Temple and Schur bounds for Ni₃Mn as a cubane

Sites 1, 2, 4 are Ni²⁺ (s = 1); site 3 is Mn²⁺ (s = 5/2). H = Σ J Sᵢ·Sⱼ over 6 bonds (model values, cm⁻¹):
J = 20 on 2–4
J = 12 on 1–4
J = 10 on 1–2
J = 8 on 1–3, 2–3
J = 6 on 3–4
Bound E(S), the lowest energy of total spin S, and find the ground state's spin.

Bounds are rounded outwards (lower ones down, upper ones up), and the squared elements w and the terms of Schur's sum are rounded up. Errors and differences come from the printed numbers.

With S(…) summing spins, H is H₀ = 20 S₂·S₄ + 10 S₁·S(2,4) + 8 S(1,2,4)·S₃ plus V = 2 S₁·S₄ − 2 S₃·S₄. If S(2,4) and S(1,2,4) have spins a and b, H₀ has Kambe's levels ε = 5 a(a+1) + b(b+1) + 4 S(S+1) − 85. Piece by piece,
  2 S₁·S₄ ≥ −2×1×(1 + 1) = −4
  −2 S₃·S₄ ≥ −2×(5/2)×1 = −5
So V ≥ −4 − 5 = −9.

By Weyl, a sector's nth level is at least its nth ε − 9; ρ is this bound for n = 2. Its first Kambe state has ⟨H⟩ = η ≥ E, where each bond of V adds J × projection factors × the dot product of the groups it joins. V's squared elements w to other states follow from 6j symbols, and only nonzero ones are listed. Temple gives E ≥ η − Σw/(ρ − η) if η < ρ. The Schur complement gives E ≥ L if L < ρ and Σ w/(ε − 9 − L) ≤ η − L.

S = 3/2, 6 multiplets: (a, b) = (0, 1) at ε = −68, (1, 1) at −58, (1, 2) at −54, (2, 1) at −38, …
  η = −68 + 0 + 0 = −68, and ρ = −67.
  To (1, 1) at −58: w = (4×2 + 7×2)²×1/12 < 40.34
  To (1, 2) at −54: w = 2²×7/4 = 7
  Temple: E ≥ −68 − 47.34/1 ≥ −115.34, worse than Weyl's −77.
  Schur: L = −74.22 works, as 40.34/7.22 + 7/11.22 ≤ 5.588 + 0.624 = 6.212 ≤ 6.22.

S = 1/2, 3 multiplets: (a, b) = (1, 2) at ε = −66, (2, 2) at −46, (2, 3) at −40.
  η = −66 + 2×(1/2) − 2×(1/4)×(−7) = −61.5, and ρ = −55.
  To (2, 2) at −46: w = (6×2 + 7×2)²×1/48 < 14.09
  To (2, 3) at −40: w = 2²×7/24 < 1.167
  Temple: E ≥ −61.5 − 15.257/6.5 ≥ −63.85.
  Schur: L = −63.29 works, as 14.09/8.29 + 1.167/14.29 ≤ 1.7 + 0.082 = 1.782 ≤ 1.79.

Diagonalization certifies −71.4453 ≤ E(3/2) ≤ −71.4452. Errors from that upper end, relative to η − E ≈ −68 + 71.4452 = 3.4452, with Schur and Ritz keeping the lowest Kambe states exactly:
  Weyl: ≥ −77 (161%)
  Temple: ≥ −115.34 (1274%)
  1 state: ≥ −74.22 (81%), ≤ −68 (100%)
  2 states: ≥ −71.99 (16%), ≤ −70.94 (15%)
  3 states: ≥ −71.488 (1.2%), ≤ −71.33 (3.3%)
  5 states: ≥ −71.4463 (0.032%), ≤ −71.4431 (0.061%)
Second-order perturbation theory, −68 − 40.34/10 − 7/14 ≈ −72.53, is too low by 31% of η − E.

For other spins Weyl gives E(5/2) ≥ −57 from (0, 1), E(7/2) ≥ −29 from (0, 1), E(9/2) ≥ 21 from (1, 2), and no less for the rest. So S = 3/2 is lowest, by between −63.29 + 71.4452 = 8.1552 and −61.5 + 71.4453 = 9.9453 cm⁻¹.